Quantum bond vibrations in a C₁₂H₁₀⁺ skeleton with one five-membered ring and one six-membered ring

In a Su–Schrieffer–Heeger model without Coulomb terms, 11 π electrons in all, each of spin ½, move on 12 carbon atoms, bonded along 1–2–3–4–5–6–7–8–9–10–11–7, 2–12–6. The one-electron matrix h has −t on each of the 13 bonds, and each t is the coordinate of its own untruncated oscillator, with the potential (t − 1)²/κ and the quantum ω. In units of an unstrained bond's hopping, κ = 0.4 and ω = 0.1. Enclose the ground energy E, counted from the free oscillators' zero-point energy.

Bounds are rounded outwards (lower ones down, upper ones up), and both terms of a bond's energy are rounded so as to lower it. The tables' gaps come from the printed numbers.

At t = 1, det(x + h) = x(x² + x − 1)(x⁹ − x⁸ − 11x⁷ + 10x⁶ + 40x⁵ − 32x⁴ − 56x³ + 38x² + 26x − 14). The occupied Hückel levels are −2.316, −1.954, −1.331, −1.115, −0.618, −0.461, the last singly, which give −15.129. A Lewis structure that doubles 2–12, 4–5, 6–7, 8–9, 10–11, at t = 1.4, gives E ≤ −5·2.4 = −12.

At any geometry the electrons' energy is at least −tr|X| − μ, with X = h − μ, and tr|X| ≤ tr(A + XA⁻¹X)/2 for every matrix A > 0. That is quadratic in the t's, so H lies above a set of softened harmonic oscillators. For μ = 0 and a diagonal A, each atom adds −A/2. A bond gains −ct², with c the mean of 1/A on its two atoms, and its ground energy is −c/(1 − κc) + (ω/2)(√(1 − κc) − 1).
A = 1.9, as in McClelland's bound, gives E ≥ −12·0.95 − 13(0.6667 + 0.0056) = −20.1399. Better, take A = 1.3 on the one atom with one bond, 1.8 on the eight atoms with two bonds and 2.2 on the three atoms with three bonds:
one bond of type 1–3: c = 175/286, 1 − κc = 108/143, energy −0.8102 − 0.0066
five bonds of type 2–2: c = 5/9, 1 − κc = 7/9, energy −0.7143 − 0.006
six bonds of type 2–3: c = 50/99, 1 − κc = 79/99, energy −0.633 − 0.0054
one bond of type 3–3: c = 5/11, 1 − κc = 9/11, energy −0.5556 − 0.0048
So E ≥ −(1·1.3 + 8·1.8 + 3·2.2)/2 − 1·0.8168 − 5·0.7203 − 6·0.6384 − 1·0.5604 = −19.9591.

From above, relaxing the bonds to t = 1 + κp, with p the bond order, moves the levels to −2.83, −2.42, −1.63, −1.40, −0.85, −0.51, at an elastic cost of 1.826. From the unrounded levels, that determinant gives E ≤ −16.948, and mixing in states with one phonon and one electron–hole pair gives E ≤ −16.983 (30 ms). The tables give upper minus lower bound relative to the upper bound's gain over Hückel, here 1.854. The choice A = |X|, with μ at the Fermi level, makes the inequality exact at one geometry, but here μ lies on the half-filled level, so |X| is singular. The first two rows are worked above, and the last bound is a separate certificate with a full matrix A.
A | E ≥ | gap
a number | −20.1399 | 170%
by number of bonds | −19.9591 | 161%
optimized (20 ms) | −17.246 | 14%

The optimized A leaves frequencies of 0.36, 0.39, 0.60, 0.69, 0.72, 0.73, 0.74, 0.77, 0.80, 0.85, 0.86, 0.88, 0.89 times ω. Against the determinant it loses 0.298, 38% of that in the potential's minimum and 62% in zero-point energy, while the phonon admixture gains 0.035. Uncertified:
bonds | relaxed t | mean t in the lower bound
1–2 | 1.26 | 1.26
2–3 | 1.20 | 1.20
2–12 | 1.21 | 1.21
3–4 | 1.27 | 1.27
4–5 | 1.27 | 1.26
5–6 | 1.21 | 1.22
6–7 | 1.19 | 1.18
6–12 | 1.24 | 1.24
7–8, 7–11 | 1.19 | 1.20
8–9, 10–11 | 1.31 | 1.29
9–10 | 1.17 | 1.19

one change | range of relaxed t | E ≥, optimized A | E ≤ | gap
ω = 0.03 | as above | −17.105 | −16.959 | 8.0%
ω = 0.3 | as above | −17.569 | −17.039 | 28%
ω = 0.5 | as above | −17.845 | −17.083 | 39%
ω = 1 | as above | −18.446 | −17.169 | 63%
κ = 0.1 | 1.05 to 1.08 | −15.698 | −15.593 | 23%
κ = 0.2 | 1.09 to 1.15 | −16.220 | −16.056 | 18%
κ = 0.3 | 1.13 to 1.23 | −16.735 | −16.520 | 15%
κ = 1.2 | 1.44 to 1.98 | −21.362 | −20.698 | 12%
κ = 1.5 | 1.51 to 2.24 | −22.943 | −22.098 | 12%